A moment bootstrap for the spinless t–V model on the simple cubic lattice at n = 1/2

Spinless fermions move on an infinite three-dimensional lattice. The bond vectors, in the lattice basis, are (1,0,0), (0,1,0), (0,0,1). Each site has six bonds.

  H = Σ_bonds [−t T_ij + V q_i q_j],

with T_ij = c†_i c_j + h.c. and q_i = n_i − ½. Here t = 1 and V = 4. There are n = 1/2 fermions per site, and e is the ground-state energy per site. Which families of operators raise the lower bound on e most?

Bounds on e are rounded outwards (lower ones down, upper ones up), and a tiny safety margin can shift even round values. Gaps and percentages come from the rounded bounds.

For any operators O_a, the matrix ⟨O_a† O_b⟩ is positive semidefinite. The expectation values (moments) of a ground state averaged over the symmetries of H, particle–hole included, obey this. So the least energy of all symmetric moments that do, and that have the given density, is a lower bound, which a sum of squares certifies. Sites are named by position, so 100 is the site at (1,0,0). The equation of motion
  [c(111), H] = −[c(011) + c(101) + c(110) + c(112) + c(121) + c(211)] + 4 [q(011) + q(101) + q(110) + q(112) + q(121) + q(211)] c(111)
suggests which O to try.

Positive density matrices on single bonds, kept throughout, give e ≥ −6.0001. At that optimum the amplitudes g = ⟨c†_i c_j⟩ around a site have Σg² = 6 × 0.500² ≈ 1.500, above Pauli's limit ⟨n⟩(1 − ⟨n⟩) = 0.500 × 0.500 ≈ 0.250. Operators are taken from windows: those of radius 0 to 2, counted in bonds, around the sites 000 001 010 011 100 101 hold 6, 26 and 68 sites. Taking as O every c_i and c†_i in the largest window gives −4.0694. With windows of radius 0, 1 and 2 this bound is −4.5001, −4.1274 and −4.0694.

Upper bounds come from trial states. Uncorrelated sites, filled at random, have energy 0. A Hartree–Fock state in a doubled cell (densities that differ by up to 0.97 on equivalent sites) gives e ≤ −3.1457. Separate rods holding 13/18 of the bonds, in matrix-product states of bond dimension 50, give e ≤ −2.3227. A gap is the distance from a lower bound to −3.1457, relative to the energy 3.1457 gained over the uncorrelated sites.

Each round now tries every remaining family and keeps the best. One-site operators fill the window of radius 2, and the others that of radius 1, which has 44 bonds. Here a pair i, j is a bond; a triple i, j, k is any three connected sites; l is two bonds from i. Adjoints are included. The 7-site ρ is the density matrix of the sites 000 001 010 011 100 101 110. A ground state also has ⟨[H, O]⟩ = 0, which is tried for number-conserving O of low degree whose equation needs no new moments. Trials above a size limit were skipped. Each entry is the rise of the rounded lower bound, in percent of the distance 0.9237 from −4.0694 to the upper bound, and 0 stands for anything under 0.05.
family | new moments at first | round 1 | round 2
{n_i, c†_i c_j} | 73 | 68.4 | 1.7
c_i c_j | 26 | 0 | 0
q_i c_j | 64 | 96.8 | kept
q_i q_j | 26 | 0 | 0
c_i c_j c_k | 115 | 0 | 0
c†_i c_l | 154 | 0 | 0
c_i c_l | 78 | 0 | 0
q_i c_l | 208 | 0 | not tried
7-site ρ | 102 | 76.1 | 0
⟨[H, O]⟩ = 0 | 0 | no equations | no equations
Most of what 7-site ρ offered in round 1 is also supplied by q_i c_j. Most of what {n_i, c†_i c_j} offered in round 1 is also supplied by q_i c_j.

In the ladder each row adds to those above it. The last columns are some uncertified means at one optimum. Sums and limits use their unrounded values.
added | moments | largest matrix | seconds for this solve alone | lower bound | gap | T_ij | q_i q_j | Σg² | Pauli's limit
bonds only | 2 | 2 | <0.1 | −6.0001 | 91% | 1.000 | −0.250 | 1.500 | 0.250
c_i | 14 | 68 | <0.1 | −4.0694 | 29% | 0.356 | −0.250 | 0.191 | 0.250
q_i c_j | 78 | 156 | 0.4 | −3.1753 | 0.94% | 0.114 | −0.236 | 0.020 | 0.250
{n_i, c†_i c_j} | 147 | 157 | 0.9 | −3.1599 | 0.45% | 0.105 | −0.237 | 0.016 | 0.250
all the others at once | 906 | 381 | 21 | −3.1559 | 0.32% | 0.102 | −0.238 | 0.016 | 0.250

From the bound −3.1599 after round 2, leaving out c_i costs 0.2781; q_i c_j costs 0.2781; {n_i, c†_i c_j} costs 0.0154.

The gap 0.0102 of the best bound splits among the terms of H by the difference of their uncertified means:
term | coefficient per site | mean in the bound | in the best trial state | part of the gap
T_ij | −3 | 0.10181 | 0.09489 | 0.0208
q_i q_j | 12 | −0.23753 | −0.23842 | −0.0107
These approximate parts add up to 0.0101.

Result: −3.1559 ≤ e ≤ −3.1457, a gap of 0.32%.